Two-electron density-matrix bounds for diazirine (CH₂N₂) with N1–N2 at 1.3 Å, (4e, 4o)

The model geometry is C2v, with these bond lengths in Å: each C–N 1.46; N1–N2 1.22; each C–H 1.09. Angle: H1–C–N1 118°. Dihedral: H1–C–N1–N2 about −104°. From there N1–N2 is set to 1.3 Å, with the other exactly given coordinates fixed. H is the Coulomb Hamiltonian of 4 electrons in the 4 natural orbitals of a ¹A₁ CASSCF/cc-pVDZ solution, with 9 inner orbitals (5 a₁, 3 b₁, 1 b₂) kept full. This finite model is defined by its integrals in double precision, and its lower bounds say nothing about the continuum.

Orbitals (C2v labels; main atomic weights):
1 (a₁): σ(N1–N2); N 2p 96%
2 (b₂): mixed; N 2p 96%
3 (a₂): mixed; N 2p 99%
4 (b₁): σ*(N1–N2); N 2p 78%, N 2s 18%

The determinant Φ with occupations |2200⟩ lies at −147.8304 hartree. E is H's lowest singlet eigenvalue, in millihartree (mEh) from there, and −E will be called the correlation energy. How closely does each positivity condition bound E, and what does it forbid?

Energy bounds are rounded outwards (lower ones down, upper ones up). The gaps and percentages that follow come from the printed numbers, and are rounded down where marked ≥.

⟨H⟩ is linear in the one- and two-electron density matrices (the moments), so its minimum under conditions that every state obeys is a lower bound, here certified in interval arithmetic. The minimizing moments are called the optimum. With annihilators a, occupations n = a†a and their total N, ⟨B†B⟩ ≥ 0 for any linear combination B of monomials aa (D), a†a† (Q) or a†a (G). For aaa (T1) or a†aa (T2), the three-electron terms cancel in ⟨B†B + BB†⟩ ≥ 0. The moments are spin-invariant, and obey the sum rules ⟨X(N − 4)⟩ = ⟨XS_z⟩ = 0 for X = 1 or a†a. So the 4 electrons form 3 singlet and 3 triplet pairs, as do the 4 holes. The 32 distinct moments fill blocks of these sizes.
operators | A₁ | A₂ | B₁ | B₂
D, Q, spin 0 | 4 | 2 | 2 | 2
D, Q, spin 1 | 0 | 2 | 2 | 2
G, spin 0 | 4 | 4 | 4 | 4
G, spin 1 | 4 | 4 | 4 | 4
T1, spin 1/2 | 5 | 5 | 5 | 5
T1, spin 3/2 | 1 | 1 | 1 | 1
T2, spin 1/2 | 16 | 16 | 16 | 16
T2, spin 3/2 | 6 | 6 | 6 | 6

H couples Φ by V = 186 mEh to a function with occupations |2020⟩ that lies Δ = 660 above it, so those two alone reach about Δ/2 − √(V² + Δ²/4) = −49. Full CI (8 ¹A₁ functions) gives a state Ψ with the leading weights |2200⟩ 0.933, |2020⟩ 0.042, |1111⟩ 0.016, |0202⟩ 0.0067, |0022⟩ 0.0012, |0220⟩ 0.00023 and occupations 1.967, 1.897, 0.103, 0.032. Ψ proves E ≤ −94.027 and is numerically exact, so a lower bound's gap to that is its own slack. Among cheaper upper bounds, CISD (7 functions) gives −90.9.

In the ladder, Pauli caps each spin orbital at one electron. An eigenvalue is the least value of a condition's mean square over B with coefficients of norm 1, and the last column has those below −10⁻⁵ of the next two conditions, at each optimum.
conditions | E ≥ | gap | gap over −E | seconds | eigenvalues
D | −358 | 263.973 | 281% | 0.04 | Q −0.81, G −1.8
D+Pauli | −358 | 263.973 | 281% | 0.04 | Q −0.81, G −1.8
DQ | −316 | 221.973 | 236% | 0.05 | G −0.48, T1 −0.22
DG | −98.02 | 3.993 | 4.2% | 0.05 | Q −0.014, T1 −0.012
DQG | −96.88 | 2.853 | 3.0% | 0.06 | T1 −0.0023, T2 −0.0045
DQG+T1 | −95.528 | 1.501 | 1.6% | 0.08 | T2 −0.0014
DQG+T2 | −94.241 | 0.214 | 0.23% | 0.2 | –
DQG+T1+T2 | −94.241 | 0.214 | 0.23% | 0.2 | –

The D+Pauli optimum violates Q, for example on orbitals 1 [σ(N1–N2)] and 2 [mixed]. Take B₁ = a†₂↑a†₂↓ and B₂ = a†₁↑a†₁↓.
rounded mean of | Ψ | D+Pauli
B₁†B₁ = (1−n₂↑)(1−n₂↓) = 1 − n₂↑ − n₂↓ + n₂↑n₂↓ | 0.043 | 0.547
B₂†B₂ = (1−n₁↑)(1−n₁↓) = 1 − n₁↑ − n₁↓ + n₁↑n₁↓ | 0.008 | 0.546
B₁†B₂ = a₂↓a₂↑a†₁↑a†₁↓ = a†₁↑a†₁↓a₂↓a₂↑ | 0.004 | −1.361
In the last column the cross term's size exceeds the Cauchy–Schwarz limit √(0.547×0.546) = 0.546. For B = B₁ + B₂, ⟨B†B⟩ = 0.547 + 0.546 − 2×1.361 = −1.629, against 0.059 in Ψ. In all, Q closes 16% of the D+Pauli gap. Imposing this 2×2 block alone gives E ≥ −323, or 83% of the gain from Q. All of Q on these 2 orbitals gives E ≥ −321, or 88% of that gain.

The DQ optimum violates G, for example on orbitals 1 [σ(N1–N2)], 2, 3 [mixed] and 4 [σ*(N1–N2)]. Take B₁ = a†₃↑a₂↑, B₂ = a†₂↓a₃↓ and B₃ = a†₁↑a₄↑.
rounded mean of | Ψ | DQ
B₁†B₁ = n₂↑(1−n₃↑) = n₂↑ − n₂↑n₃↑ | 0.948 | 0.902
B₂†B₂ = (1−n₂↓)n₃↓ = n₃↓ − n₂↓n₃↓ | 0.051 | 0.098
B₃†B₃ = (1−n₁↑)n₄↑ = n₄↑ − n₁↑n₄↑ | 0.015 | 0.098
B₁†B₂ = a†₂↑a₃↑a†₂↓a₃↓ = a†₂↑a†₂↓a₃↓a₃↑ | −0.201 | −0.299
B₁†B₃ = a†₂↑a₃↑a†₁↑a₄↑ = −a†₁↑a†₂↑a₄↑a₃↑ | 0.049 | 0.297
B₂†B₃ = a†₃↓a₂↓a†₁↑a₄↑ = −a†₁↑a†₃↓a₄↑a₂↓ | −0.014 | 0.000
For B = B₁ + 2B₂ − 2B₃, the last column gives ⟨B†B⟩ = 0.902 + 4×0.098 + 4×0.098 − 4×0.299 − 4×0.297 − 8×0.000 = −0.698, against 0.324 in Ψ. In all, G closes 99% of the DQ gap. Imposing this 3×3 block alone gives E ≥ −254.7, or 28% of the gain from G.

The DG optimum violates Q, for example on orbitals 1 [σ(N1–N2)] and 2, 3 [mixed]. Take B₁ = a†₃↑a†₃↓, B₂ = a†₂↑a†₂↓ and B₃ = a†₁↑a†₁↓.
rounded mean of | Ψ | DG
B₁†B₁ = (1−n₃↑)(1−n₃↓) = 1 − n₃↑ − n₃↓ + n₃↑n₃↓ | 0.940 | 0.939
B₂†B₂ = (1−n₂↑)(1−n₂↓) = 1 − n₂↑ − n₂↓ + n₂↑n₂↓ | 0.043 | 0.050
B₃†B₃ = (1−n₁↑)(1−n₁↓) = 1 − n₁↑ − n₁↓ + n₁↑n₁↓ | 0.008 | 0.010
B₁†B₂ = a₃↓a₃↑a†₂↑a†₂↓ = a†₂↑a†₂↓a₃↓a₃↑ | −0.201 | −0.212
B₁†B₃ = a₃↓a₃↑a†₁↑a†₁↓ = a†₁↑a†₁↓a₃↓a₃↑ | −0.015 | −0.035
B₂†B₃ = a₂↓a₂↑a†₁↑a†₁↓ = a†₁↑a†₁↓a₂↓a₂↑ | 0.004 | −0.004
For B = B₁ + 4B₂ + 3B₃, the last column gives ⟨B†B⟩ = 0.939 + 16×0.050 + 9×0.010 − 8×0.212 − 6×0.035 − 24×0.004 = −0.173, against 0.098 in Ψ. In all, Q closes 29% of the DG gap. Imposing this 3×3 block alone gives E ≥ −97.55, or 41% of the gain from Q. All of Q on these 3 orbitals gives E ≥ −97.55, or 41% of that gain.

The DQG optimum violates T1, for example on orbitals 2, 3 [mixed] and 4 [σ*(N1–N2)]. Take B₁ = a₄↑a₃↑a₂↓ and B₂ = a₄↓a₃↑a₂↑ (braces are anticommutators).
rounded mean of | Ψ | DQG
{B₁†, B₁} = n₂↓n₃↑n₄↑ + (1−n₂↓)(1−n₃↑)(1−n₄↑) = 1 − n₂↓ − n₃↑ − n₄↑ + n₂↓n₃↑ + n₂↓n₄↑ + n₃↑n₄↑ | 0.0048 | 0.0038
{B₂†, B₂} = n₂↑n₃↑n₄↓ + (1−n₂↑)(1−n₃↑)(1−n₄↓) | 0.0011 | 0.0005
{B₁†, B₂} = [n₃↑ + (1−n₃↑)]a†₂↓a†₄↑a₄↓a₂↑ = a†₂↓a†₄↑a₄↓a₂↑ | 0.0023 | 0.0025
For B = B₁ − 2B₂, the last column gives ⟨B†B + BB†⟩ = 0.0038 + 4×0.0005 − 4×0.0025 = −0.0042, against 0.0000 in Ψ. In all, T1 closes 47% of the DQG gap. Imposing this 2×2 block alone gives E ≥ −96.76, or 8.9% of the gain from T1. All of T1 on these 3 orbitals gives E ≥ −96.67, or 16% of that gain.

The DQG optimum violates T2, for example on orbitals 1 [σ(N1–N2)], 2, 3 [mixed] and 4 [σ*(N1–N2)]. Take B₁ = a†₄↓a₂↓a₂↑, B₂ = a†₄↓a₃↓a₃↑ and B₃ = a†₁↓a₃↑a₂↓.
rounded mean of | Ψ | DQG
{B₁†, B₁} = n₂↑n₂↓(1−n₄↓) + (1−n₂↑)(1−n₂↓)n₄↓ = n₄↓ + n₂↑n₂↓ − n₂↑n₄↓ − n₂↓n₄↓ | 0.9351 | 0.9322
{B₂†, B₂} = n₃↑n₃↓(1−n₄↓) + (1−n₃↑)(1−n₃↓)n₄↓ | 0.0490 | 0.0543
{B₃†, B₃} = (1−n₁↓)n₂↓n₃↑ + n₁↓(1−n₂↓)(1−n₃↑) | 0.0110 | 0.0090
{B₁†, B₂} = [(1−n₄↓) + n₄↓]a†₂↑a†₂↓a₃↓a₃↑ = a†₂↑a†₂↓a₃↓a₃↑ | −0.2005 | −0.2124
{B₁†, B₃} = −[n₂↓ + (1−n₂↓)]a†₁↓a†₂↑a₄↓a₃↑ = −a†₁↓a†₂↑a₄↓a₃↑ | 0.0725 | 0.0733
{B₂†, B₃} = −[n₃↑ + (1−n₃↑)]a†₁↓a†₃↓a₄↓a₂↓ = −a†₁↓a†₃↓a₄↓a₂↓ | −0.0207 | −0.0227
For B = B₁ + 6B₂ + 7B₃, the last column gives ⟨B†B + BB†⟩ = 0.9322 + 36×0.0543 + 49×0.0090 − 12×0.2124 + 14×0.0733 − 84×0.0227 = −0.1014, against 0.1083 in Ψ. In all, T2 closes 92% of the DQG gap. Imposing this 3×3 block alone gives E ≥ −96.66, or 8.3% of the gain from T2.

T2 closes 86% of the DQG+T1 gap. Its eigenvalue −0.0014 at that optimum belongs to B = 0.74 n₃↑a₂↑ + 0.38 a†₃↓a₃↑a₂↓ + 0.35 n₃↓a₂↑ − 0.27 a†₂↓a₃↓a₃↑ − 0.16 n₂↓a₂↑ + …

The optima's moments, here and above, are uncertified. In this selection, n with no arrow counts both spins, and S is an orbital's spin.
rounded mean of | Ψ | DQG+T1+T2 | DQG+T1 | DQG | DQ
n₁ | 1.967 | 1.967 | 1.965 | 1.965 | 1.804
n₂ | 1.897 | 1.897 | 1.896 | 1.890 | 1.804
n₃ | 0.103 | 0.103 | 0.104 | 0.110 | 0.196
n₄ | 0.032 | 0.033 | 0.035 | 0.035 | 0.196
a†₃↑a†₃↓a₂↓a₂↑ | −0.201 | −0.200 | −0.201 | −0.212 | −0.299
a†₄↑a†₄↓a₁↓a₁↑ | −0.086 | −0.088 | −0.087 | −0.095 | −0.299
a†₃↑a†₃↓a₁↓a₁↑ | −0.015 | −0.015 | −0.014 | −0.002 | 0.007
S₁·S₄ | −0.011 | −0.010 | −0.013 | −0.011 | 0.000
S₁·S₂ | −0.005 | −0.005 | −0.005 | −0.004 | 0.002

So −94.241 ≤ E ≤ −94.027. CISD provably holds at least 90.9/96.88 ≥ 93.8% of the correlation energy by DQG, and 90.9/94.241 ≥ 96.4% by DQG+T1+T2.